Borromean windows of AABB and its parts, in soft-core wells

Particles move in the three-dimensional continuum at zero total momentum, with H = Σkᵢpᵢ² + gΣxᵢⱼ v(rᵢⱼ), p = −i∇ and v(r) = 4 exp(−(r/0.3)²) − exp(−r²). Here k = ħ²/2m is 1 for A and 1/3 for B, and x is 1.2 for AA, 1 for AB and 0.4 for BB. Like particles are bosons. For AAB, ABB and AABB, numbered as written, bound the critical g above which H has negative spectrum. Which can be bound while none of their parts is?

Bounds are rounded outwards (lower ones down, upper ones up), which can only narrow a proved window. The table's ratios come from the printed bounds, and are also rounded outwards.

Counting nodes at zero energy shows that p² + gv first binds at g₀ ∈ [3.2572, 3.2573]. So a pair binds at g₀(kᵢ + kⱼ)/x, which is in [5.428, 5.429] for AA, [4.342, 4.344] for AB and [5.428, 5.429] for BB.
If the kinetic energy T is at least Σaᵢⱼpᵢⱼ², with each pᵢⱼ conjugate to rᵢⱼ, then H ≥ 0 for g ≤ g₀ min(a/x). The naive shares (kᵢ + kⱼ)/(number of bodies − 1) drop each pair's overall motion, and Hall and Post's (kᵢ + kⱼ)(mᵢ + mⱼ)/Σm do not. Better still, take a simplex with squared edges Dᵢⱼ, put (Dⱼₗ − Dᵢₗ)/2Dᵢⱼ of each spectator's pₗ into pᵢⱼ, match T whenever pᵢ = −pⱼ and the rest vanish, and tune D until a is nearly proportional to x. Shares and their equations are exact rationals, used unrounded, and decimals of a/x are rounded down. In the other direction, a trial state has negative energy above g = ⟨T⟩/⟨−Σxv⟩.

AAB. For AA and AB, the naive a/x = (5/6, 2/3) gives 2.171, and Hall and Post's (2/3, 16/15) gives 2.171. Edges D₁₂ = 31 and D₁₃ = 23 give p₁₂ = (p₁ − p₂)/2 and p₁₃ = (p₁ − p₃)/2 − (4/23)p₂. Matching needs
a₁₂ + 0.9083 a₁₃ ≈ 2
(1/4) a₁₂ + 1.1063 a₁₃ ≈ 1.333
so T ≈ 1.139 p₁₂² + 0.9478 (p₁₃² + p₂₃²). Now a/x ≥ (0.9492, 0.9477), and nothing binds up to 3.086.

ABB. For AB and BB, the naive a/x = (2/3, 5/6) gives 2.171, and Hall and Post's (16/21, 10/7) gives 2.481. Edges D₁₂ = 21 and D₂₃ = 17 give p₁₂ = (p₁ − p₂)/2 − (2/21)p₃ and p₂₃ = (p₂ − p₃)/2. Matching needs
1.3543 a₁₂ + (1/4) a₂₃ ≈ 1.333
0.3277 a₁₂ + a₂₃ ≈ 0.6667
so T ≈ 0.9169 (p₁₂² + p₁₃²) + 0.3662 p₂₃². Now a/x ≥ (0.9169, 0.9155), and nothing binds up to 2.981.

AABB. For AA, AB and BB, the naive a/x = (5/9, 4/9, 5/9) gives 1.447, and Hall and Post's (5/12, 2/3, 5/4) gives only 1.357. Edges D₁₂ = 66, D₁₃ = 51 and D₃₄ = 38 give p₁₂ = (p₁ − p₂)/2, p₁₃ = (p₁ − p₃)/2 − (5/34)p₂ − (13/102)p₄ and p₃₄ = (p₃ − p₄)/2. Matching needs
a₁₂ + (484/289) a₁₃ = 2
(1/4) a₁₂ + (3950/2601) a₁₃ + (1/4) a₃₄ = 4/3
(1444/2601) a₁₃ + a₃₄ = 2/3
so T = (524/625) p₁₂² + (867/1250) (p₁₃² + p₁₄² + p₂₃² + p₂₄²) + (176/625) p₃₄². Now a/x ≥ (0.6986, 0.6936, 0.7040), and nothing binds up to 2.259.

Sums of correlated Gaussians (their number and time in brackets) give upper bounds. The last column is the critical g relative to the g at which one of the cluster's pairs first binds, so it is at most 1.
cluster | critical g ≥ | ≤, small basis | ≤, large basis | ratio
AAB | 3.086 | 3.716 (8, 0.1 s) | 3.677 (32, 1.1 s) | [0.710, 0.847]
ABB | 2.981 | 3.589 (8, 0.2 s) | 3.559 (32, 0.9 s) | [0.686, 0.820]
AABB | 2.259 | 2.880 (10, 0.5 s) | 2.862 (48, 8.3 s) | [0.520, 0.660]
AAB is bound with no bound part for 3.677 < g ≤ 4.342. ABB is bound with no bound part for 3.559 < g ≤ 4.342. AABB is bound with no bound part for 2.862 < g ≤ 2.981.